Exactly solvable pieces for the mixed-spin (3/2, 1/2) Heisenberg model on the rhombus-decorated trellis lattice, J = (1/3, 1, 1)

Spins 3/2 (A and D sites) and 1/2 (B and C sites) sit on the infinite trellis lattice with every bond replaced by two paths of two bonds. Its 2D cell has twelve sites (A1, A2, B1 to B4, C1 to C4, D1, D2), and B1(1,0) is B1 shifted by (1,0) cells. Each cell's 20 bonds form three symmetry classes:
class 1, J₁ = 1/3: A1–B1, A1–B1(1,0), A1–B2, A1–B2(−1,0), A2–B3, A2–B3(1,0), A2–B4, A2–B4(1,0) (making one-dimensional strands)
class 2, J₂ = 1: A1–C1, A1–C2, A1–C3, A1–C4(1,0), A2–C1(−1,0), A2–C2, A2–C3, A2–C4 (making one-dimensional strands)
class 3, J₃ = 1: A1–D1(0,1), A1–D2(0,1), A2–D1, A2–D2 (making squares)
H = Σ J Sᵢ·Sⱼ counts each bond once, with ħ = 1. Bound the ground-state energy per site, e.

Decimal bounds are rounded outwards (lower ones down, upper ones up). Gaps and percentages come from the printed numbers.

Let cₖ be the mean of ⟨S·S⟩ over class k. The classes have 2/3, 2/3 and 1/3 bonds per site, so e = (2/9)c₁ + (2/3)c₂ + (1/3)c₃. An operator inequality on a small piece, averaged over its symmetry copies, constrains c₁, c₂ and c₃ in any state. Minimizing e under such constraints gives a lower bound. A piece's sites are numbered as listed, and a sum of spins shares its letter with its quantum number.

Single bonds allow −5/4 ≤ c₁, c₂ ≤ 3/4 for spins 1/2 and 3/2 and −15/4 ≤ c₃ ≤ 9/4 for spins 3/2 and 3/2, so e ≥ −85/36, with the optimum c = (−5/4, −5/4, −15/4).

Stars.
(a) On the six-arm star {A1, C1, C2, C3, C4(1,0), D1(0,1), D2(0,1)}, K = S₂+…+S₇ and T = S₁+K give S₁·K = (1/2)T(T+1) − (1/2)K(K+1) − 15/8, with minimum −9 at (K, T) = (5, 7/2) (next −15/2 at (4, 5/2), then −6 at (3, 3/2)). Its bonds 1–2, 1–3, 1–4, 1–5 (class 2) and 1–6, 1–7 (class 3) give 4c₂ + 2c₃ ≥ −9, which the last optimum's −25/2 violates.
(b) On the ten-arm star {A1, B1, B2, C1, C2, C3, B1(1,0), B2(−1,0), C4(1,0), D1(0,1), D2(0,1)}, K = S₂+…+S₁₁ and T = S₁+K give S₁·K = (1/2)T(T+1) − (1/2)K(K+1) − 15/8, with minimum −12 at (K, T) = (7, 11/2) (next −21/2 at (6, 9/2), then −9 at (5, 7/2)). Its bonds 1–2, 1–3, 1–7, 1–8 (class 1), 1–4, 1–5, 1–6, 1–9 (class 2) and 1–10, 1–11 (class 3) give 4c₁ + 4c₂ + 2c₃ ≥ −12, which the last optimum's −35/2 violates.
By (a) and (b), e = (1/9)(4c₂ + 2c₃) + (1/18)(4c₁ + 4c₂ + 2c₃) ≥ −1 − 2/3 = −5/3, now at c = (−3/4, −1, −5/2).

Complete multipartite pieces.
(c) On the square {C2, C3, A1, A2} (opposite corners first), K = S₁+S₂, L = S₃+S₄ and T = K+L give K·L = (1/2)T(T+1) − (1/2)L(L+1) − (1/2)K(K+1), with minimum −4 at (K, L, T) = (1, 3, 2) (next −3 at (1, 2, 1)). Its four bonds of class 2 give 4c₂ ≥ −4, which the last optimum's −4 just meets.
They gain nothing, as c = (−3/4, −1, −5/2) still satisfies all 3 inequalities kept for these pieces. The others are 4c₁ ≥ −4, from equal weights on the square {B2, B1(1,0), A1, A1(1,0)} (opposite corners first); and 4c₃ ≥ −12, from equal weights on the square {A1, A2(0,1), D1(0,1), D2(0,1)} (opposite corners first).

Trial states give upper bounds.
Put B1, B2, B3, B4, C1, C2, C3, C4, D1 and D2 down and A1 and A2 up in every cell. Then 8 of 8, 8 of 8 and 4 of 4 bonds are antiparallel, so c = (−3/4, −3/4, −9/4) and e ≤ −17/12 < −1.4166.
On each antiparallel bond of class 2 or 3, with i up and j down, now apply exp(−2iθ SˣᵢSʸⱼ), and write s = sin θ, u = cos θ. These gates commute, and a partner of spin S shortens a site's mean spin by u^(2S). Summing 2S over a site's partners gives m = 10 (A1, A2), 0 (B1, B2, B3, B4) and 6 (C1, C2, C3, C4, D1, D2). With g = uᵐ⁻¹, a gated bond's ⟨S·S⟩ is multiplied by gᵢgⱼ + s(gᵢ + gⱼ), and any other's by u^(2S) for each partner that its ends don't share:
  c₁ = −(3/4)u¹⁰
  c₂ = −(3/4)u¹⁴ − (3/4)su⁵ − (3/4)su⁹
  c₃ = −(9/4)u¹⁴ − (9/4)su⁵ − (9/4)su⁹
At s = 0.12, c ≈ (−0.6975, −0.8487, −2.5461) and e ≤ −1.5695.

Each row keeps the pieces above it, except in the last column. Gaps run from the exact fractions above to the −1.5695 of the gated state, relative to its magnitude.
pieces added | inequalities kept for these pieces (the strongest for each left side) | e ≥ | gap | e ≥ from these and single bonds
single bonds | 6 | −2.3612 | 50% | −2.3612
stars | 21 | −1.6667 | 6.2% | −1.6667
complete multipartite pieces | 3 | −1.6667 | 6.2% | −1.8889
The last column also rests on:
  for complete multipartite pieces, e = (1/6)(4c₂) + (1/18)(4c₁) + (1/12)(4c₃) ≥ −2/3 − 2/9 − 1 = −17/9
Of the inequalities kept in all rows together, 19 aren't printed above, as no bound in the table needs them.

So −1.6667 ≤ e ≤ −1.5695. The gated state leaves slack 0.5130 in (a) and 0.7230 in (b). Multiplied by 1/9 and 1/18, that is 59% and 41% of the gap of 0.0972. With e ≤ −1.5695, single bonds and the lettered inequalities force −0.969 ≤ c₁ ≤ −0.312; −1.000 ≤ c₂ ≤ −0.156; c₃ ≤ −2.062.

Varying J₁ alone also uses:
  2c₁ ≥ −2, from equal weights on the two-arm star {B1, A1, A1(−1,0)}
The bound is then a broken line:
J₁ | optimal c | e ≥
0 to 1 | (−3/4, −3/4, −3) | −3/2 − (1/2)J₁
1 to 2 | (−1, −7/8, −9/4) | −4/3 − (2/3)J₁